A correlation in the Ising antiferromagnet in a field on the quartz net

The infinite quartz net has sites A, B and C in each cell (x,y,z). The bonds are A–B, A–B(−1,0,0), A–C(−1,0,−1), A–C(0,−1,−1), B–C, B–C(0,−1,0) and their translates, where a bare letter means cell 0. Each site has a spin + or −, and δᵢⱼ is 1 for equal spins and 0 otherwise, while uᵢ is 1 for + and 0 for −. The Boltzmann weight has a factor (2/3)^δᵢⱼ for each bond and (4/3)^uᵢ for each site. Up to a shift of the energy's zero, that is H = −ΣJσᵢσⱼ − hΣσᵢ with βJ = −0.203 and βh = 0.144. Bound ⟨δᵢⱼ⟩ on sites A and B(−1,0,0), averaged over the lattice's symmetries, in any periodic Gibbs state.

Bounds are rounded outwards (lower ones down, upper ones up), and the gaps between them come from the printed numbers.

Averaging over lattice symmetries keeps a state Gibbs. In a Gibbs state any finite set of free sites has Boltzmann probabilities given its boundary (the Dobrushin–Lanford–Ruelle equations), but the boundary's distribution is unknown. So any quantity's average lies between its least and greatest conditional mean, and terms that average to zero by symmetry may be added to it first. The tables give these conditional means, with one boundary state for each distinct row of means, and in each ⟨X⟩ is the wanted average.

Let site 0 = A be free, with the boundary 1 = B, 2 = B(−1,0,0), 3 = C(−1,0,−1), 4 = C(0,−1,−1). Take X = (δ₀₁ + δ₀₂ + δ₀₃ + δ₀₄)/4, Y = u₀ and V = (u₁ + u₂ + u₃ + u₄)/4. By symmetry ⟨Y⟩ = ⟨V⟩.
boundary | odds +:− | X | Y | V | X + (1/20)(Y − V) | X − (1/7)(Y − V)
++++ | 64:243 | 64/307 | 64/307 | 1 | 1037/6140 | 0.322
+++− | 16:27 | 75/172 | 16/43 | 3/4 | 0.417 | 295/602
++−− | 4:3 | 1/2 | 4/7 | 1/2 | 0.504 | 0.490
+−−− | 3:1 | 3/8 | 3/4 | 1/4 | 0.400 | 0.304
−−−− | 27:4 | 4/31 | 27/31 | 0 | 0.173 | 0.005
X + (1/20)(Y − V) is least at ++++, so ⟨X⟩ ≥ 1037/6140. X − (1/7)(Y − V) is greatest at +++−, so ⟨X⟩ ≤ 295/602.

Let sites 0 = B(−1,0,0) and 1 = A be free, with the boundary 2 = A(−1,0,0), 3 = C(−1,0,0), 4 = C(−1,−1,0), 5 = B, 6 = C(−1,0,−1), 7 = C(0,−1,−1). Take X = δ₀₁, Y = (δ₀₂ + δ₀₃ + δ₀₄ + δ₁₅ + δ₁₆ + δ₁₇)/6, V = (u₀ + u₁)/2 and W = (u₂ + u₃ + u₄ + u₅ + u₆ + u₇)/6. By symmetry ⟨X⟩ = ⟨Y⟩ and ⟨V⟩ = ⟨W⟩.
boundary | odds ++:+−:−+:−− | X | Y | V | W | X + (7/9)(X − Y) − (1/18)(V − W) | X − (7/17)(X − Y) − (1/30)(V − W)
++++++ | 1024:3888:3888:6561 | 0.494 | 0.320 | 0.320 | 1 | 0.667 | 0.445
+++++− | 256:432:972:729 | 0.4123 | 0.3963 | 0.4010 | 5/6 | 0.449 | 0.420
++++−− | 64:48:243:81 | 145/436 | 0.3444 | 419/872 | 2/3 | 0.334 | 0.344
+++−−− | 192:64:729:108 | 0.2745 | 0.1958 | 0.5384 | 1/2 | 0.334 | 0.241
++−++− | 64:108:108:81 | 145/361 | 0.4922 | 172/361 | 2/3 | 0.342 | 0.4453
++−+−− | 16:12:27:9 | 25/64 | 59/128 | 71/128 | 1/2 | 767/2304 | 0.418
++−−−− | 48:16:81:12 | 60/157 | 305/942 | 193/314 | 1/3 | 0.412 | 0.349
+−−+−− | 4:3:3:1 | 5/11 | 5/11 | 7/11 | 1/3 | 0.438 | 0.444
+−−−−− | 36:12:27:4 | 40/79 | 1/3 | 111/158 | 1/6 | 0.611 | 0.417
−−−−−− | 81:27:27:4 | 85/139 | 31/139 | 108/139 | 0 | 0.871 | 0.426
X + (7/9)(X − Y) − (1/18)(V − W) is least at ++−+−−, so ⟨X⟩ ≥ 767/2304. X − (7/17)(X − Y) − (1/30)(V − W) is greatest at ++−++−, so ⟨X⟩ ≤ 0.4453.

Using every such identity gives a linear program for the boundary states' probabilities. Each row below adds one set of free sites, which replaces any that it contains. Gaps are relative to |⟨δᵢⱼ⟩ − 1/2|, the distance from random states, which is 0.101 at the last row's midpoint.
region added | unknowns | ⟨δᵢⱼ⟩ ≥ | ⟨δᵢⱼ⟩ ≤ | gap | time
each single site | 7 | 0.170 | 0.490 | 317% | <0.01 s
B(−1,0,0), A | 36 | 0.333 | 0.444 | 110% | 0.01 s
A, B, A(1,0,0) | 136 | 0.347 | 0.434 | 86% | 0.03 s
C(−1,−1,0), B(−1,0,0), A | 272 | 0.363 | 0.427 | 63% | 0.1 s
C(−1,0,−1), B(−1,1,−1), A(0,1,−1), A | 664 | 0.366 | 0.427 | 60% | 0.6 s
C(0,−1,−1), B(0,−1,0), A(1,−1,0), A, B | 1,584 | 0.378 | 0.416 | 38% | 6 s
C(0,−1,−1), B(0,−1,0), C(0,−1,0), A(1,−1,0), A, B | 1,600 | 0.383 | 0.415 | 32% | 5 s

In row 4, the range is [0.288, 0.529] from one region and its own symmetries alone, [0.299, 0.460] with identities between single sites and [0.361, 0.428] with those between pairs. The largest shifts, in total variation, that each neighbour alone can cause in a site's distribution sum to as much as 4×60/301 ≈ 0.797, so Dobrushin's criterion proves the Gibbs state unique. With the weight (2/3)^(δᵢⱼ) changed to w^(δᵢⱼ), row 4 gives [0.035, 0.374] at w = 1/3, [0.188, 0.397] at w = 1/2, [0.441, 0.458] at w = 4/5 and [0.471, 0.477] at w = 7/8.